Frustrating spins 1/2 on a supertetrahedron

All 10 sites have spin s = 1/2. H = Σ J Sᵢ·Sⱼ over 24 bonds:
J = 2 on 1–6, 1–7, 2–8, 2–9, 3–6, 3–8, 4–7, 4–9
J = 1 on 5–6, 5–7, 5–8, 5–9, 6–10, 7–10, 8–10, 9–10
J = x on 1–5, 2–5, 3–10, 4–10, 6–7, 6–8, 7–9, 8–9
As x rises from 0, bound the first point x* at which the ground state's total spin changes.

Bounds are rounded outwards (lower ones down, upper ones up), and the intercepts and slopes of the states' lines are rounded up. Percentages come from the printed bounds.

Write H = A + xB. For x ≤ 0, Lieb–Mattis applies to the sublattices {1…5,10} and {6,7,8,9}, of spins 6×1/2 = 3 and 4×1/2 = 2, so S = 1. Let E be the lowest energy with S = 1, and F that of the other 5 sectors. Certified diagonalization (<0.1 s) gives, at x = 0:
S | multiplets | energy ≥ | slope ⟨B⟩ ≤
0 | 42 | −7.303 | 0.784
1 | 90 | −9.025 | 1.735
2 | 75 | −6.802 | 1.729
3 | 35 | −3.356 | 1.857
4 | 9 | 0.999 | 2.001
The one sector left out has energy ≥ 5.999.

Split B into solvable pieces, with S(…) summing spins:
  S(6,9)·S(7,8) ≥ −1×(1 + 1) = −2
  S₅·S(1,2) ≥ −(1/2)×(1 + 1) = −1; likewise S₁₀·S(3,4)
So B ≥ −2 − 2×1 = −4. By Weyl, F ≥ −7.303 − 4x while E's state at x = 0 gives E ≤ −9.024 + 1.735x, so x* ≥ 1.721/5.735 ≥ 0.300.

E and F are concave, so they lie above their chords and below their states' lines ⟨A⟩ + x⟨B⟩. The spin holds while one of E's lines is under F's chords, and has changed once one of F's lines is under E's chords. A coarse scan first finds the spin changed at x = 1.5, so start there.
x = 1.5: E ≥ −6.679 with line −8.527 + 1.233x, and F ≥ −7.402 (S = 0) with line −3.784 − 2.411x.
  −9.024 + 1.735x minus F's chord is −1.721 at 0 and 0.9805 at 1.5, so x* ≥ 1.5×1.721/2.7015 ≥ 0.95.
  −3.784 − 2.411x minus E's chord is 5.241 at 0 and −0.7215 at 1.5, so x* ≤ 1.5×5.241/5.9625 ≤ 1.32.
x = 1.1: E ≥ −7.23 with line −8.86 + 1.482x, and F ≥ −7.221 (S = 0) with line −7.043 − 0.161x.
  [0, 1.1] is safe: at worst, at 1.1, −7.229 < −7.221.
  −8.86 + 1.482x minus F's chord is −0.0088 at 1.1 and 0.765 at 1.5, so x* ≥ 1.1 + 0.4×0.0088/0.7738 ≥ 1.1045.
  −7.043 − 0.161x minus E's chord is 0.0099 at 1.1 and −0.6055 at 1.5, so x* ≤ 1.1 + 0.4×0.0099/0.6154 ≤ 1.1065.

So 1.1045 ≤ x* ≤ 1.1065. The width is 0.18% of the lower end, and Weyl's bound reached 27% of that end. To first order in x, S = 0 would cross at (−7.303 + 9.025)/(1.735 − 0.784) ≈ 1.81. Classical spins start to cant near 1.33. Further diagonalization finds a ground state with S = 0 at x = 1.11, 1.5, 2, 3, 5 and 10.